The best shape of cluster for the two-orbital Kanamori model on the rectangular lattice at n = 2

Spin-½ electrons move on an infinite two-dimensional lattice. Each site i also has a second orbital, labelled i′. The bond vectors, in the lattice basis, are of two types:
  α (chains): (1,0), with t = 1, t′ = 1
  β (between chains): (0,1), with t = 0.7, t′ = 0.7
Each site has four bonds.

  H = Σ_bonds [−t T_ij − t′ T_i′j′] + Σ_sites [(U/2) q_i² + (U₂/2) q_i′² + U′ q_i q_i′ − J_H(2 S_i·S_i′ + (1/2) q_i q_i′ − P_ii′)],

with T_ij = Σ_σ (c†_iσ c_jσ + h.c.), q_i = n_i − 1, S_i the spin at i and P_ij = c†_i↑ c†_i↓ c_j↓ c_j↑ + h.c. Here U = 2, U₂ = 2, U′ = 1 and J_H = 0.5. There are n = 2 electrons per site, and e is the ground-state energy per site.

Which of these clusters of four sites gives the highest lower bound on e? Sites are named by position, so 10 is the site at (1,0).
  (a) 00 01 02 10
  (b) 01 10 11 20
  (c) 01 10 11 21
  (d) 00 01 10 11

Bounds are rounded outwards (lower ones down, upper ones up). Gaps come from the printed numbers.

Averaging a ground state over the lattice's symmetries keeps its energy and gives equivalent terms equal means. So if a cluster operator h has the same total coefficient, for each type of term, as one cell of H, then e = ⟨h⟩, which is at least the lowest level λ of h over all sectors of particle number and Sᶻ. Particle–hole symmetry makes a chemical potential unnecessary. A cluster's means refer to the lowest state of h, or to a mixture if there are several. A cell has one α bond and one β bond, so with the sites numbered as listed, equal weights are:
cluster | bonds | shape | weight of a bond (α, β) | of a site
(a) | α 14, β 12 23 | path | 1, 1/2 | 1/4
(b) | α 13 24, β 23 | path | 1/2, 1 | 1/4
(c) | α 13 34, β 23 | star | 1/2, 1 | 1/4
(d) | α 13 24, β 12 34 | 4-ring | 1/2, 1/2 | 1/4

Upper bounds come from trial states. Uncorrelated sites, filled at random so as to minimize just the on-site terms, have energy −0.25. A Hartree–Fock state in a doubled cell (local spins up to 0.26 per orbital, hardly any net spin) gives e ≤ −1.9478. Separate strips holding 3/4 of the bonds, in matrix-product states of bond dimension 50, give e ≤ −1.6077. A gap is the distance from a lower bound to −1.9478, relative to the energy −0.25 + 1.9478 = 1.6978 gained over the uncorrelated sites.

N lists the particle numbers in one optimal mixture, with uncertified probabilities.
cluster | equal weights | optimized weights | gap | N | seconds
(a) | −4.7248 | −4.0107 | 122% | 6 (0.008), 8 (0.909), 10 (0.082), others (0.001) | 92
(b) | −4.0179 | −3.9911 | 120% | 8 | 11
(c) | −3.4728 | −3.1449 | 71% | 6 (0.036), 7 (0.081), 8 (0.766), 9 (0.071), 10 (0.043), others (0.003) | 23
(d) | −3.1976 | −3.1976 | 74% | 8 | 4

Cluster (c) is best after optimization, while with equal weights (d) is best. More bonds do not settle it: (d) has 4, against 3 in (c). Reweighting helps (a) most, by 0.7141.

The weights of (a) round to
  h = −T_14 − T_1′4′ − 0.7 T_12 − 0.7 T_1′2′ + 0.42 P_11′ − 0.02 P_22′ + 0.1 P_44′ − 0.9 S_1·S_1′ + 0.04 S_2·S_2′ − 0.14 S_4·S_4′ + 0.85 q_1² − 0.04 q_2² + 0.19 q_4² + 0.85 q_1′² − 0.04 q_2′² + 0.19 q_4′² + 0.6 q_1 q_1′ − 0.03 q_2 q_2′ + 0.18 q_4 q_4′.
With 0, 1, 2, … electrons the lowest levels are about 2.75, 0.54, −1.48, −2.77, −4.012, −4.012, −4.012, −4.012, −4.012, −4.012, −4.012, −4.012, −4.012, −2.77, −1.48, 0.54, 2.75. The proved minimum gives e ≥ −4.0124. A separate certificate, not shown, has less rounded coefficients, and its own minimum over all particle numbers gives −4.0107.

For (c), h is the sum over rows of the coefficient times the average of the operators.
operators | equal share | mean at equal shares (uncertified) | optimized coefficient, rounded
q_i², total 1:
  q_1², q_4² | 1/2 | 0.17 | 0
  q_2² | 1/4 | 0.32 | 0
  q_3² | 1/4 | 0.45 | 1
q_i′², total 1:
  q_1′², q_4′² | 1/2 | 0.17 | 0
  q_2′² | 1/4 | 0.32 | 0
  q_3′² | 1/4 | 0.45 | 1
q_i q_i′, total 0.75:
  q_1 q_1′, q_4 q_4′ | 1/2 | −0.01 | 0
  q_2 q_2′ | 1/4 | −0.02 | 0
  q_3 q_3′ | 1/4 | −0.03 | 0.75
S_i·S_i′, total −1:
  S_1·S_1′, S_4·S_4′ | 1/2 | 0.16 | 0
  S_2·S_2′ | 1/4 | 0.08 | 0
  S_3·S_3′ | 1/4 | 0.01 | −1
P_ii′, total 0.5:
  P_11′, P_44′ | 1/2 | −0.003 | 0
  P_22′ | 1/4 | −0.01 | 0
  P_33′ | 1/4 | −0.01 | 0.5
The terms that leave no choice add −(T_13 + T_34)/2 − (T_1′3′ + T_3′4′)/2 − 0.7 T_23 − 0.7 T_2′3′.
The levels are about 2.75, 0.55, −1.33, −2.22, −3.145, −3.145, −3.145, −3.145, −3.145, −3.145, −3.145, −3.145, −3.145, −2.22, −1.33, 0.55, 2.75. The proved minimum gives e ≥ −3.1449. Equal weights let ⟨q_3′²⟩ exceed ⟨q_1′²⟩ by 0.28, and the optimum brings both to about 0.38.

The gap 1.1971 of (c) splits among the terms of H by the difference of their uncertified means:
term | coefficient per site | mean in the bound | in the best trial state | part of the gap
T_ij on β bonds | −0.7 | 1.3528 | 0.4991 | 0.5976
T_i′j′ on β bonds | −0.7 | 1.3528 | 0.4991 | 0.5976
q_i q_i′ | 0.75 | −0.0458 | 0.0000 | 0.0344
S_i·S_i′ | −1 | 0.0366 | 0.0656 | −0.0290
Five smaller terms, not listed, make up −0.0035.

Two shapes can share H, each adding its own λ. Pairing (c) with (d) gives −2.9189. No other pair was tried.

Result: −2.9189 ≤ e ≤ −1.9478, a gap of 57%. The lower bound comes from pairing (c) with (d), by a separate certificate that is not shown.

With U, U₂, U′ and J_H tripled, the optimized bounds become (a) −2.9334, (b) −2.8469, (c) −2.2700 and (d) −2.4834, so the lead is unchanged.